The double occupancy of C6 in 3-chlorophenol from energy bounds alone

3-Chlorophenol, C₆H₅ClO, is the planar ring C(OH)–CH–C(Cl)–CH–CH–CH, numbered 1 to 6 in that order, with O7 on C1 and Cl8 on C3. The ring atoms lie on a circle in the yz plane, with z pointing from its centre to C1 and numbers increasing from +z towards +y, and outside bonds are radial (120° angles within substituents, O–H turned towards the next ring atom). It has C1–C2 = 1.41, C2–C3 = 1.40, C3–C4 = 1.40, C4–C5 = 1.40, C5–C6 = 1.40, C6–C1 = 1.40, C1–O7 = 1.35, C3–Cl8 = 1.75, O–H = 0.97 and C–H = 1.09 Å. Ĥ is the Coulomb Hamiltonian of 10 π electrons (56 more are frozen) in 8 orbitals: π₁² π₂² π₃² π₄² π₅² of Hartree–Fock (RHF) in cc-pVDZ, and the 3 virtual π combinations closest to the STO-3G space. Its rounded integrals define a finite-basis problem, not the continuum one. Energies are in mEh, with totals counted from E(RHF) = −764.502 Eh. The Fock levels are π₁ −600 (60% on O7), π₂ −528 (38% on Cl8), π₃ −456 (47% on Cl8), π₄ −344 (35% on C2), π₅ −320 (31% on C4), π₆ 216 (28% on C3), π₇ 231 (35% on C1) and π₈ 446 (18% each on C1 and C6). Percentages are uncertified weights of orbitals on atoms and, below, of vectors in excitations i → a of the RHF determinant (only the largest are listed).

ψ is the lowest of 1176 ¹A′ states (in Cs), and A is the double occupancy of C6, n↑n↓ in its atomic π orbital. Operators are projected on these states. Atomic orbitals are the valence STO-3G functions, projected on the active orbitals and Löwdin-orthogonalized. Enclose ⟨A⟩ in ψ from the concavity of the lowest energy of Ĥ + λA, using a sharp floor under the second level and these trial states, found anew at each λ in fixed orbitals: configuration interaction truncated by excitation rank. Bounds are rounded outwards. Widths are taken from the printed bounds; other table entries, intermediate steps and diagnostics use unrounded values.

As exceptions, the worked example's bounds on ⟨A⟩, its δ, each λ* and ratios quoted in the text come from the printed numbers. The Ritz bound U is rounded up, and Temple's L down.

The RHF value is 0.288. A's spectrum lies between A₋ = 0 and A₊ = 1. With ψ as a trial state, the lowest ¹A′ level of Ĥ + λ(A − 0.29) obeys E₀(λ) ≤ E₀(0) + λ(⟨A⟩ − 0.29). So ⟨A⟩ is enclosed by a Ritz bound U ≥ E₀(0) and Temple's L = E − σ²/(β − E) ≤ E₀(±λ), where E and σ are a trial state's mean energy and spread. β is the second level (at λ = 0, 42% π₅ → π₆) rounded down, and is proved by an untimed Cholesky factorization after lifting the lowest state. λ is in mEh.

CISDT (466 functions) has U = −63.5. At λ = 500, L = −147.78 − 88.751²/(61 + 147.78) ≈ −185.6, so ⟨A⟩ ≥ 0.29 + (−185.6 + 63.5)/500 ≈ 0.04. At λ = −200, L = −64.00 − 51.194²/(179 + 64.00) ≈ −74.8, so ⟨A⟩ ≤ 0.29 + (−63.5 + 74.8)/200 ≈ 0.35.
λ | E | σ | β | L | ⟨A⟩
−1000 | −398.3 | 89.5 | −193 | −437.4 | ≤ 0.67
−500 | −136.6 | 48.8 | 97 | −146.8 | ≤ 0.46
−200 | −64.0 | 51.2 | 179 | −74.8 | ≤ 0.35
−100 | −59.7 | 59.1 | 179 | −74.4 | ≤ 0.40
−50 | −60.8 | 63.0 | 175 | −77.6 | ≤ 0.58
0 | −63.5 | 66.7 | 169 | −82.7 | –
100 | −73.5 | 73.1 | 153 | −97.2 | ≥ −0.05
200 | −88.0 | 78.4 | 133 | −115.9 | ≥ 0.02
500 | −147.8 | 88.8 | 61 | −185.6 | ≥ 0.04
1000 | −271.6 | 97.1 | −74 | −319.3 | ≥ 0.03

Summed over excited states, the uncertified curvature −E₀″(0) is χ = 2×0.149²/360 (43% π₅ → π₇) + 2×0.0995²/403 (41% π₄ → π₆) + 2×0.163²/497 (40% π₃ → π₆) + 2×0.127²/577 (65% π₁ → π₆) + … ≈ 0.000610. If the uncertainty δ = U − L(0) = 19.2 and χ stayed constant, ±λ would give a width of 2δ/λ + χλ, which is least, 0.31, at λ* = √(38.4/0.000610) ≈ 250. Of the actual 0.31, rounding aside, about 56% comes from curvature, 37% from the errors of L and the rest from the error of U.

For each trial space, trying round λ in a range set by λ*, the excitation gap and A's spread, and with the width in units of 0.0766, the distance from RHF's 0.2880 to the uncertified true 0.2114:
trial | dimension | ms each | δ | λ* | best λ tried | lower | upper | width
RHF | 1 | <0.1 | 310 | 1000 | ±200 | A₋ | A₊ | 13
CISD | 136 | 1 | 24 | 280 | 500, −200 | A₋ | 0.39 | 5.1
CISDT | 466 | 10 | 19 | 250 | 500, −200 | 0.04 | 0.35 | 4.0
CISDTQ | 901 | 63 | 0.35 | 34 | ±50 | 0.188 | 0.234 | 0.60
CISDTQ5 | 1126 | 120 | 0.31 | 32 | 50, −20 | 0.189 | 0.233 | 0.57

From CISDT to CISDTQ5, δ shrinks 61-fold and the width 7.0-fold. The RHF value, 0.28797, is first excluded by CISDTQ, and CISDTQ5 proves that correlation in this space lowers ⟨A⟩ by 0.054 to 0.099.